Closed-walk bounds for the Γ-matrix Kitaev model on a five-coordinated tetragonal net, K = (3, 2, 3)

Spins 3/2, each with five anticommuting Hermitian matrices Γ that square to 1, sit on an infinite five-coordinated tetragonal net. Its 3D cell has eight sites (A1 to A8), and A8(1,0,1) is A8 shifted by (1,0,1) cells. Each cell's 20 bonds form three symmetry classes:
class 1, K₁ = 3: A1–A7, A2–A8(1,0,1), A3–A4, A5–A6 (making dimers)
class 2, K₂ = 2: A1–A3, A1–A3(0,1,0), A2–A5, A2–A5(0,−1,0), A4–A8, A4–A8(1,0,0), A6–A7, A6–A7(1,0,0) (making chains)
class 3, K₃ = 3: A1–A2, A1–A2(0,0,−1), A3–A5(−1,−1,0), A3–A5(−1,−1,−1), A4–A6, A4–A6(0,0,−1), A7–A8(0,1,0), A7–A8(0,1,1) (making chains)
A site uses a different Γ for each of its bonds in H = Σ K ΓᵢΓⱼ. Bound the ground-state energy per site, e, without assuming a flux sector.

Bounds are rounded outwards (lower ones down, upper ones up). Gaps come from the printed bounds.

Kitaev's mapping turns H into free Majorana fermions with conserved bond signs uᵢⱼ = −uⱼᵢ = ±1. For the best signs, e = −⟨|ε|⟩/2, averaged over the eigenvalues ε of Mᵢⱼ = iKuᵢⱼ. Row sums show |ε| ≤ 13. The moments μₙ = ⟨εⁿ⟩ count closed walks, and odd loops cancel against their reverses. Let w₁, w₂, w₃, w₄ be the mean product of iu around these loops, from −1 (π flux) to 1:
w₁: A1–A2–A1(0,0,1)–A7(0,0,1)–A8(0,1,1)–A7, four hexagons a cell
w₂: A1–A2–A5–A6–A4–A3, eight hexagons a cell
w₃: A4–A6–A7–A8(0,1,0)–A7(0,0,−1)–A6(0,0,−1), eight hexagons a cell
w₄: A1–A2–A5–A2(0,1,0)–A1(0,1,0)–A3(0,1,0), eight hexagons a cell
With ΣK² = 35 at A1,
  μ₂ = 35
  μ₄ = 2175
  μ₆ = 161255 + 4374w₁ + 3888w₂ + 3888w₃ + 1728w₄
  μ₈ = 13074175 + 909792w₁ + 860544w₂ + 860544w₃ + 405504w₄ + 456192v
where −1 ≤ v ≤ 1 averages the 136 further loops a cell that 8 steps can trace.

Cauchy–Schwarz gives e ≥ −√μ₂/2 ≥ −2.9581. An even polynomial that touches t = |ε| from above at 4 and 9 uses more:
  265680 + 26365t² − 230t⁴ + t⁶ − 158184t = (t − 4)²(t − 9)²(205 + 26t + t²) ≥ 0.
Averaging gives 158184⟨|ε|⟩ ≤ 849460 + 4374w₁ + 3888w₂ + 3888w₃ + 1728w₄, which is at most 863338, at w₁ = 1, w₂ = 1, w₃ = 1 and w₄ = 1. So e ≥ −431669/158184 > −2.7290.

For a trial sector, take u = 1 along each bond as listed, but −1 on A1–A7, A1–A2(0,0,−1), A3–A5(−1,−1,0), A4–A6 and A7–A8(0,1,0), repeated in every cell. Then w₁ = 1, w₂ = 0, w₃ = 1 and w₄ = 1, and this sector has μ₄ = 2175 and μ₆ = 171245. Hölder's inequality gives e ≤ −√(μ₂³/μ₄)/2 ≤ −2.2199, and polynomials under |ε| of degree 8 and 32 give −2.4739 and −2.6286. An uncertified band sum is −2.6365.

Any even polynomial above |ε| on [0, 13] bounds e from below once every loop is given its worst flux. A linear program picks one of each degree, and Sturm's theorem checks it. The last two columns describe the uncertified optimum, and like the gap they use the loop relations.
degree | loop types | e ≥ | with loop relations | relative gap to −2.6286 | touches at t | w₁, w₂, w₃, w₄
2 | 0 | −2.9581 | −2.9581 | 13% | 5.9 | –
4 | 0 | −2.8355 | −2.8355 | 7.9% | 5.3, 13.0 | –
6 | 4 | −2.7273 | −2.7273 | 3.8% | 4.1, 9.3 | 1, 1, 1, 1
8 | 23 | −2.7183 | −2.7079 | 3.0% | 3.8, 8.7, 13.0 | 1, 1, 1, 1
10 | 173 | −2.7132 | −2.6786 | 1.9% | 3.1, 7.1, 10.5 | 1, 1, 1, 1
The 2182 loop relations at degree 10 are among the linear inequalities that follow when two loops' signs fix that of a third.

The best lower bound is the table's entry for degree 10 with loop relations, from a separate polynomial that isn't printed. So −2.6786 ≤ e ≤ −2.6286. The 0.05 between the bounds is too wide for this energy argument to fix the sign of w₁, w₂ or w₃. Only w₁, w₂ and w₃ were tested in this way.